The monomer–dimer gas on a two-dimensional net with coordination 2 and 4

The infinite net has sites A, B and C in each cell (r₁,r₂). The bonds are A–B, A–B(1,0), A–B(1,−1), A–C(0,−1), B–C and their translates, where a bare letter means cell 0. Dimers cover bonds, no two sharing a site, with activity z = 1. Bound the pressure p = lim (ln Z)/N per site.

Bounds are rounded outwards (lower ones down, upper ones up). Gaps and percentages come from the printed numbers.

By Heilmann–Lieb the matching polynomial's roots are real, with squares x ≤ 4(4 − 1) = 12. So p is the mean of g(x) = ½ ln(1 + x), whose derivatives alternate in sign. By Godsil, ⟨xᵏ⟩ counts closed walks of length 2k on the tree of self-avoiding paths.

From A or B, the paths of 1, 2, … steps number 4, 10, 24, 60, 142, and the closed walks of 2, 4, … steps 4, 4² + 3×3 + 1 = 26, 4³ + 2×4×10 + 3×3² + 1² + 24 = 196, then 1592 and 13526.
From C, the paths of 1, 2, … steps number 2, 6, 18, 42, 98, and the closed walks of 2, 4, … steps 2, 2² + 2×3 = 10, 2³ + 2×2×6 + 2×3² + 18 = 68, then 526 and 4348.
With two rings of 5 bonds per cell, the mean first departs from that on the tree of all non-reversing paths at k = 5: 31420/3 − 10×2/3 = 31400/3.

For k = 0, 1, …, the moments mₖ = ⟨xᵏ⟩ begin 1, 10/3, 62/3, 460/3, 3710/3, 31400/3, 274256/3, 2449156/3. The means of (12 − x)xᵏ begin 26/3, 58/3, 284/3, 1810/3, 13120/3, 102544/3.

A Gauss, Radau or Lobatto rule replaces the spectrum by a few weighted nodes with the same moments up to order K, fixing none, one or both ends of x's range as nodes. The others are the roots of a polynomial that is orthogonal under the weight which vanishes at those ends. The rule integrates a Hermite interpolant of g, whose remainder has one sign, so rules with a node at 0 give lower bounds and the others upper bounds.
K = 1: Lobatto gives (13/18) g(0) + (5/18) g(12), so p ≥ 0.356.
   Gauss gives g(10/3), so p ≤ 0.734.
K = 2: Radau gives (43/93) g(0) + (50/93) g(31/5), so p ≥ 0.530.
   Radau gives (338/381) g(29/13) + (43/381) g(12) ≈ 0.520 + 0.145, so p ≤ 0.665.
K = 3: Lobatto gives (335/852) g(0) + 0.5558 g(142/29) + (21/412) g(12) ≈ 0 + 0.493 + 0.065, so p ≥ 0.558.
   Gauss, from the roots of 43x² − 380x + 378, gives 0.6656 g(1.142) + 0.3344 g(7.695) ≈ 0.254 + 0.362, so p ≤ 0.616.
K = 4: Radau, from the roots of 63x² − 715x + 1535, gives 0.2955 g(0) + 0.4709 g(2.875) + 0.2336 g(8.474) ≈ 0 + 0.3189 + 0.2626, so p ≥ 0.581.
   Radau, from the roots of 335x² − 2549x + 2027, gives 0.6022 g(0.9022) + 0.37476 g(6.7068) + 0.02305 g(12) ≈ 0.1936 + 0.3826 + 0.0296, so p ≤ 0.606.
K = 5: Lobatto, from the roots of 6081x² − 61730x + 112495, gives 0.2646 g(0) + 0.45017 g(2.3807) + 0.27459 g(7.7706) + 0.01066 g(12) ≈ 0 + 0.27417 + 0.29812 + 0.01367, so p ≥ 0.585.
   Gauss, from the roots of 4083x³ − 57140x² + 194935x − 94950, gives 0.4896 g(0.5824) + 0.3387 g(4.461) + 0.1717 g(8.951) ≈ 0.1123 + 0.2875 + 0.1973, so p ≤ 0.598.
K = 6: Radau, from the roots of 47475x³ − 782967x² + 3612310x − 3993065, gives 0.2138 g(0) + 0.39184 g(1.616) + 0.26150 g(5.628) + 0.13282 g(9.248) ≈ 0 + 0.1884 + 0.2473 + 0.1545, so p ≥ 0.5902.
   Radau, from the roots of 535767x³ − 6867345x² + 20781674x − 8644207, gives 0.4523 g(0.4933) + 0.33522 g(3.8679) + 0.207643 g(8.45661) + 0.004807 g(12) ≈ 0.09068 + 0.26527 + 0.23326 + 0.00616, so p ≤ 0.5954.

Gaps are relative to the last row's midpoint, p ≈ 0.593, and some odd K are skipped.
K | p ≥ | p ≤ | gap/p
6 | 0.5902 | 0.5954 | 0.88%
7 | 0.5910 | 0.5936 | 0.44%
8 | 0.5919 | 0.5932 | 0.22%
10 | 0.59238 | 0.59267 | 0.049%
12 | 0.592474 | 0.592543 | 0.012%
14 | 0.592495 | 0.592514 | 0.0032%
16 | 0.5925013 | 0.5925059 | 0.00078%
These rules and 16 exact moments took 0.5 s. The Mayer series begins 5/3 − 31/6 + 230/9 − 1855/12 ≈ −132.5, with growing terms. At K = 8, knowing only x ≤ 24 gives p ≤ 0.5934, and having no ceiling p ≤ 0.5936, which multiply the gap by 1.2 and 1.3.

The covered share of the sites is ρ = ⟨zx/(1 + zx)⟩. Its derivatives in x alternate too, and the rules without the top node are Padé approximants. These are the first few.
ρ ≤ 10z/(3 + 10z) ≤ 0.7693
ρ ≥ 50z/(15 + 93z) ≥ 0.4629
ρ ≤ (430z + 1134z²)/(129 + 1140z + 1134z²) ≤ 0.6509
ρ ≥ (630z + 3244z²)/(189 + 2145z + 4605z²) ≥ 0.5582
ρ ≤ (40830z + 318254z² + 284850z³)/(12249 + 171420z + 584805z² + 284850z³) ≤ 0.6114
K = 16 gives 0.593961 ≤ ρ ≤ 0.594007. The Bethe approximation, which ignores rings, gives p ≈ 0.59276, and that lies 0.043% of p above the upper bound.